From D towards DQG, one inequality at a time: the methylperoxy radical (CH₃OO) with O1–O2 at 2.2 Å, (7e, 6o)

The model geometry is Cs, with these bond lengths in Å: O1–O2 1.29; C–O2 1.43; C–H1 1.09; C–H2, C–H3 1.09. Angles: O1–O2–C 112°, H1–C–O2 106°, H2–C–O2 109°. Dihedrals: H2–C–O2–O1 −60°, H1–C–O2–O1 180°. From there O1–O2 is set to 2.2 Å, the pieces moving rigidly. H is the Coulomb Hamiltonian of 7 electrons in the 6 natural orbitals of a ²A″ CASSCF/cc-pVDZ solution, with 9 inner orbitals (8 a′, 1 a″) kept full. This finite model is defined by its integrals in double precision, and its lower bounds say nothing about the continuum.

Orbitals (Cs labels; main atomic weights):
1 (a″): O2 2p
2 (a′): σ(C–H1); C 2p 45%, H1 1s 42%
3 (a′): σ(O1–O2); O1 2p 51%, O2 2p 48%
4 (a″): O1 2p
5 (a′): σ*(O1–O2); O 2p 98%
6 (a′): σ*(C–H1); H1 1s 53%, C 2p 29%

The determinant Φ with occupations |222100⟩ and unpaired spins up lies at −189.0215 hartree. E is H's lowest doublet eigenvalue, in millihartree (mEh) from there, and −E will be called the correlation energy. Starting from the D lower bound, how much does each short violated inequality of type Q or G buy?

Energy bounds are rounded outwards (lower ones down, upper ones up). The gaps and percentages that follow come from the printed numbers.

⟨H⟩ is linear in the one- and two-electron density matrices (the moments), so its minimum under conditions that every state obeys is a lower bound, here certified in interval arithmetic. The minimizing moments are called the optimum. With annihilators a, occupations n = a†a and their total N, ⟨B†B⟩ ≥ 0 for any linear combination B of monomials aa (D), a†a† (Q) or a†a (G). With S_z = S = 1/2, the sum rules are ⟨X(N↑ − 4)⟩ = ⟨X(N↓ − 3)⟩ = ⟨XS₊⟩ = 0 for X = 1 or a†a.

Full CI (102 ²A″ functions) gives a state Ψ with the leading weights |222100⟩ 0.585, |220120⟩ 0.248, |221110⟩ 0.157, |202102⟩ 0.0048, |200122⟩ 0.0020, |201112⟩ 0.0013 and occupations 1.999, 1.983, 1.340, 1.001, 0.660, 0.017. With such a weight, Φ may lie well above the Hartree–Fock determinant, which would make relative gaps look smaller. Ψ proves E ≤ −209.250 and is numerically exact, so a lower bound's gap to that is its own slack. D gives E ≥ −2869.2, a gap of 1271% of the correlation energy, and DQG gives E ≥ −210.005 (0.36%, in 0.5 s). Each step below finds a few monomials that expose a violation in the last optimum, imposes the condition on all their combinations (a small block of its matrix), and minimizes again. Progress is given as a share of the way from D to DQG. Moments are uncertified, and those of the D optimum include the occupations 0.005, 3.137, 2.090, 0.011, 1.747, 0.011.

Step 1. The optimum violates Q on orbital 2 [σ(C–H1)]. For B = a†₂↑a†₂↓, B†B = (1−n₂↑)(1−n₂↓) = 1 − n₂↑ − n₂↓ + n₂↑n₂↓ has the mean 0.008 in Ψ, but −2.134 in that optimum. Then E ≥ −2779.3, up by 89.9, and 3.4% of the way.

Step 2. The optimum violates Q on orbital 4 [O1 2p]. For B = a†₄↑a†₄↓, B†B = (1−n₄↑)(1−n₄↓) = 1 − n₄↑ − n₄↓ + n₄↑n₄↓ has the rounded mean 0.000 in Ψ, but −2.462 in that optimum. Then E ≥ −2681.2, up by 98.1, and 7.1% of the way.

Step 3. The optimum violates G on orbitals 3 [σ(O1–O2)] and 5 [σ*(O1–O2)]. For B = a†₃↑a₅↑, B†B = (1−n₃↑)n₅↑ = n₅↑ − n₃↑n₅↑ has the mean 0.277 in Ψ, but −1.029 in that optimum. Then E ≥ −2678.7, up by 2.5, and 7.2% of the way.

Step 4. The optimum violates G on orbitals 3 [σ(O1–O2)] and 5 [σ*(O1–O2)]. Take B₁ = a†₃↑a₅↑ and B₂ = a†₅↓a₃↓.
rounded mean of | Ψ | after step 3
B₁†B₁ = (1−n₃↑)n₅↑ = n₅↑ − n₃↑n₅↑ | 0.277 | 0.000
B₂†B₂ = n₃↓(1−n₅↓) = n₃↓ − n₃↓n₅↓ | 0.618 | −0.107
B₁†B₂ = a†₅↑a₃↑a†₅↓a₃↓ = a†₅↑a†₅↓a₃↓a₃↑ | −0.384 | −1.119
The last column's −0.107 for B₂ is already impossible, and the cross term makes it worse. For B = B₁ + B₂, ⟨B†B⟩ = 0.000 − 0.107 − 2×1.119 = −2.345, against 0.127 in Ψ. Then E ≥ −2670.0, up by 8.7, and 7.5% of the way.

Step 5. The optimum violates G on orbitals 1 [O2 2p], 3 [σ(O1–O2)] and 5 [σ*(O1–O2)]. Take B₁ = a†₅↓a₁↑ and B₂ = a†₃↓a₁↑.
rounded mean of | Ψ | after step 4
B₁†B₁ = n₁↑(1−n₅↓) = n₁↑ − n₁↑n₅↓ | 0.724 | −0.255
B₂†B₂ = n₁↑(1−n₃↓) = n₁↑ − n₁↑n₃↓ | 0.382 | −0.360
B₁†B₂ = −n₁↑a†₃↓a₅↓ | −0.206 | 1.153
The last column's −0.360 for B₂ is already impossible, and the cross term makes it worse. For B = B₁ − B₂, ⟨B†B⟩ = −0.255 − 0.360 − 2×1.153 = −2.921, against 1.518 in Ψ. Then E ≥ −2666.0, up by 4.0, and 7.6% of the way.

Step 6. The optimum violates G on orbitals 2 [σ(C–H1)], 3 [σ(O1–O2)] and 5 [σ*(O1–O2)]. Take B₁ = a†₅↓a₂↑ and B₂ = a†₃↓a₂↑.
rounded mean of | Ψ | after step 5
B₁†B₁ = n₂↑(1−n₅↓) = n₂↑ − n₂↑n₅↓ | 0.717 | −0.228
B₂†B₂ = n₂↑(1−n₃↓) = n₂↑ − n₂↑n₃↓ | 0.379 | −0.408
B₁†B₂ = −n₂↑a†₃↓a₅↓ | −0.204 | 1.086
The last column's −0.408 for B₂ is already impossible, and the cross term makes it worse. For B = B₁ − B₂, ⟨B†B⟩ = −0.228 − 0.408 − 2×1.086 = −2.808, against 1.504 in Ψ. Then E ≥ −2636.9, up by 29.1, and 8.7% of the way.

Step 7. The optimum violates G on orbitals 1 [O2 2p] and 4 [O1 2p]. For B = a†₁↑a₄↓, B†B = (1−n₁↑)n₄↓ = n₄↓ − n₁↑n₄↓ has the rounded mean 0.000 in Ψ, but −1.352 in that optimum. Then E ≥ −2613.9, up by 23.0, and 9.6% of the way.

Step 8. The optimum violates G on orbitals 1 [O2 2p], 3 [σ(O1–O2)] and 5 [σ*(O1–O2)]. Take B₁ = n₁↓ and B₂ = a†₃↑a₅↑.
rounded mean of | Ψ | after step 7
B₁†B₁ = n₁↓ | 0.999 | 1.370
B₂†B₂ = (1−n₃↑)n₅↑ = n₅↑ − n₃↑n₅↑ | 0.277 | 0.053
B₁†B₂ = n₁↓a†₃↑a₅↑ | −0.207 | −2.670
In the last column the cross term's size exceeds the Cauchy–Schwarz limit √(1.370×0.053) = 0.269. For B = B₁ + B₂, ⟨B†B⟩ = 1.370 + 0.053 − 2×2.670 = −3.917, against 0.862 in Ψ. Then E ≥ −2511.2, up by 102.7, and 13% of the way.

Step 9. The optimum violates G on orbitals 1 [O2 2p], 3 [σ(O1–O2)], 4 [O1 2p] and 5 [σ*(O1–O2)]. Take B₁ = a†₃↑a₄↑ and B₂ = a†₅↑a₁↑.
rounded mean of | Ψ | after step 8
B₁†B₁ = (1−n₃↑)n₄↑ = n₄↑ − n₃↑n₄↑ | 0.278 | −0.196
B₂†B₂ = n₁↑(1−n₅↑) = n₁↑ − n₁↑n₅↑ | 0.616 | −0.235
B₁†B₂ = a†₄↑a₃↑a†₅↑a₁↑ = −a†₄↑a†₅↑a₃↑a₁↑ | 0.000 | −1.172
The last column's −0.235 for B₂ is already impossible, and the cross term makes it worse. For B = B₁ + B₂, ⟨B†B⟩ = −0.196 − 0.235 − 2×1.172 = −2.775, against 0.894 in Ψ. Then E ≥ −2477.6, up by 33.6, and 15% of the way.

Step 10. The optimum violates G on orbitals 1 [O2 2p] and 2 [σ(C–H1)]. For B = a†₁↑a₂↓, B†B = (1−n₁↑)n₂↓ = n₂↓ − n₁↑n₂↓ has the rounded mean 0.000 in Ψ, but −0.756 in that optimum. Then E ≥ −2460.5, up by 17.1, and 15% of the way.

Some later steps, taken in the same way:
step | type | the block's lowest eigenvalue | E ≥ | of the way | gap over −E
15 | G | −0.69 | −2090.4 | 29% | 899%
20 | G | −0.59 | −1955.8 | 34% | 835%
30 | G | −0.50 | −1768.4 | 41% | 745%
40 | G | −0.45 | −1629.8 | 47% | 679%

At step 10, withdrawing the block of step 1, 2, 3, 4, 5, 6, 7, 8, 9 or 10 would cost 393.3, 314.8, under 0.1, 122.8, 197.5, 48.6, 136.4, 131.3, 37.4 or 17.1 mEh. After step 40, the whole matrices still have an eigenvalue of −1.0 in Q and −2.8 in G.